Exactly solvable pieces for the mixed-spin (5/2, 1) Heisenberg model on a 1/9-depleted body-centred cubic lattice, J = (1/2, 1/4, 1)

Spins 5/2 (A sites) and 1 (B sites) sit on an infinite body-centred cubic lattice with 1/9 of its sites removed. Its 3D cell has eight sites (A1 to A4, B1 to B4), and B4(1,0,0) is B4 shifted by (1,0,0) cells. Each cell's 28 bonds form three symmetry classes:
class 1, J₁ = 1/2: B1–B4, B1–B4(1,0,0), B2–B3, B2–B3(−1,0,0) (making chains)
class 2, J₂ = 1/4: A1–A2, A1–A2(1,0,0), A1–A4, A1–A4(1,0,0), A2–A3, A2–A3(−1,0,0), A3–A4, A3–A4(1,0,0) (making one-dimensional strands)
class 3, J₃ = 1: A1–B1, A1–B1(1,0,0), A1–B2, A1–B2(1,0,0), A2–B1(0,0,1), A2–B1(−1,0,1), A2–B3, A2–B3(−1,0,0), A3–B3(0,1,0), A3–B3(1,1,0), A3–B4(0,0,1), A3–B4(1,0,1), A4–B2(0,1,0), A4–B2(1,1,0), A4–B4, A4–B4(1,0,0) (making one-dimensional strands)
H = Σ J Sᵢ·Sⱼ counts each bond once, with ħ = 1. Bound the ground-state energy per site, e.

Decimal bounds are rounded outwards (lower ones down, upper ones up). Gaps and percentages come from the printed numbers.

Let cₖ be the mean of ⟨S·S⟩ over class k. The classes have 1/2, 1 and 2 bonds per site, so e = (1/4)c₁ + (1/4)c₂ + 2c₃. An operator inequality on a small piece, averaged over its symmetry copies, constrains c₁, c₂ and c₃ in any state. Minimizing e under such constraints gives a lower bound. A piece's sites are numbered as listed, and a sum of spins shares its letter with its quantum number.

Single bonds allow −2 ≤ c₁ ≤ 1 for spins 1 and 1, −35/4 ≤ c₂ ≤ 25/4 for spins 5/2 and 5/2 and −7/2 ≤ c₃ ≤ 5/2 for spins 1 and 5/2, so e ≥ −155/16, with the optimum c = (−2, −35/4, −7/2).

Stars.
(a) On the four-arm star {B1, A1, A1(−1,0,0), A2(0,0,−1), A2(1,0,−1)}, K = S₂+S₃+S₄+S₅ and T = S₁+K give S₁·K = (1/2)T(T+1) − (1/2)K(K+1) − 1, with minimum −11 at (K, T) = (10, 9) (next −10 at (9, 8), then −9 at (8, 7)). Its four bonds of class 3 give 4c₃ ≥ −11, which the last optimum's −14 violates.
(b) On the six-arm star {B1, B4, B4(1,0,0), A1, A1(−1,0,0), A2(0,0,−1), A2(1,0,−1)}, K = S₂+…+S₇ and T = S₁+K give S₁·K = (1/2)T(T+1) − (1/2)K(K+1) − 1, with minimum −13 at (K, T) = (12, 11) (next −12 at (11, 10), then −11 at (10, 9)). Its bonds 1–2, 1–3 (class 1) and 1–4, 1–5, 1–6, 1–7 (class 3) give 2c₁ + 4c₃ ≥ −13, which the last optimum's −18 violates.
(c) On the eight-arm star {A1, B1, B2, B1(1,0,0), B2(1,0,0), A2, A4, A2(1,0,0), A4(1,0,0)}, K = S₂+…+S₉ and T = S₁+K give S₁·K = (1/2)T(T+1) − (1/2)K(K+1) − 35/8, with minimum −75/2 at (K, T) = (14, 23/2) (next −35 at (13, 21/2), then −65/2 at (12, 19/2)). Its bonds 1–6, 1–7, 1–8, 1–9 (class 2) and 1–2, 1–3, 1–4, 1–5 (class 3) give 4c₂ + 4c₃ ≥ −75/2, which the last optimum's −49 violates.
By (a), (b) and (c), e = (5/16)(4c₃) + (1/8)(2c₁ + 4c₃) + (1/16)(4c₂ + 4c₃) ≥ −55/16 − 13/8 − 75/32 = −237/32, now at c = (−1, −53/8, −11/4).

Complete multipartite pieces.
(d) On the square {B1(1,0,0), B2(1,0,0), A1, A1(1,0,0)} (opposite corners first), K = S₁+S₂, L = S₃+S₄ and T = K+L give K·L = (1/2)T(T+1) − (1/2)L(L+1) − (1/2)K(K+1), with minimum −12 at (K, L, T) = (2, 5, 3) (next −10 at (2, 4, 2)). Its four bonds of class 3 give 4c₃ ≥ −12, which the last optimum's −11 satisfies.
They gain nothing, as c = (−1, −53/8, −11/4) still satisfies all 10 inequalities kept for these pieces. The others aren't listed here.

Trial states give upper bounds.
Put A2, A4, B1 and B2 down and A1, A3, B3 and B4 up, reversing with each step along the second or third axis. Then 4 of 4, 8 of 8 and 16 of 16 bonds are antiparallel, so c = (−1, −25/4, −5/2) and e ≤ −109/16 = −6.8125.
On each antiparallel bond of class 3, with i up and j down, now apply exp(−2iθ SˣᵢSʸⱼ), and write s = sin θ, u = cos θ. These gates commute, and a partner of spin S shortens a site's mean spin by u^(2S). Summing 2S over a site's partners gives m = 8 (A1, A2, A3, A4) and 20 (B1, B2, B3, B4). With g = uᵐ⁻¹, a gated bond's ⟨S·S⟩ is multiplied by gᵢgⱼ + s(gᵢ + gⱼ), and any other's by u^(2S) for each partner that its ends don't share:
  c₁ = −u⁴⁰
  c₂ = −(25/4)u¹⁶
  c₃ = −(5/2)u²⁶ − (5/2)su⁷ − (5/2)su¹⁹
At s = 0.06, c ≈ (−0.93041, −6.07225, −2.67856) and e ≤ −7.1077.

Each row keeps the pieces above it, except in the last column. Gaps run from the exact fractions above to the −7.1077 of the gated state, relative to its magnitude.
pieces added | inequalities kept for these pieces (the strongest for each left side) | e ≥ | gap | e ≥ from these and single bonds
single bonds | 6 | −9.6875 | 36% | −9.6875
stars | 12 | −7.4063 | 4.2% | −7.4063
complete multipartite pieces | 10 | −7.4063 | 4.2% | −7.9688
The last column also rests on:
  2c₁ + 4c₃ ≥ −14, from equal weights on the complete bipartite graph of 2 + 3 sites {B1, B1(1,0,0), B4(1,0,0), A1, A2(1,0,−1)}
  8c₂ ≥ −55, from equal weights on the complete bipartite graph of 2 + 4 sites {A1, A3, A2, A4, A2(1,0,0), A4(1,0,0)}
  for complete multipartite pieces, e = (3/8)(4c₃) + (1/8)(2c₁ + 4c₃) + (1/32)(8c₂) ≥ −9/2 − 7/4 − 55/32 = −255/32
Of the inequalities kept in all rows together, 16 aren't printed above, as no bound in the table needs them.

So −7.4063 ≤ e ≤ −7.1077. The gated state leaves slack 0.2858 in (a), 0.4249 in (b) and 2.4968 in (c). Multiplied by 5/16, 1/8 and 1/16, that is 30%, 18% and 52% of the gap of 0.2986. With e ≤ −7.1077, single bonds and the lettered inequalities force −1.478 ≤ c₁ ≤ 0.195; −6.864 ≤ c₂ ≤ −5.430; −2.750 ≤ c₃ ≤ −2.511. Separable pairs have c₃ ≥ −5/2, so there are entangled bonds in class 3.

Varying J₂ alone also uses:
  4c₂ ≥ −55/2, from equal weights on the four-arm star {A1, A2, A4, A2(1,0,0), A4(1,0,0)}
The bound is then a broken line:
J₂ | optimal c | e ≥
0 to 3/2 | (−1, −53/8, −11/4) | −23/4 − (53/8)J₂
3/2 to 2 | (−3/2, −55/8, −5/2) | −43/8 − (55/8)J₂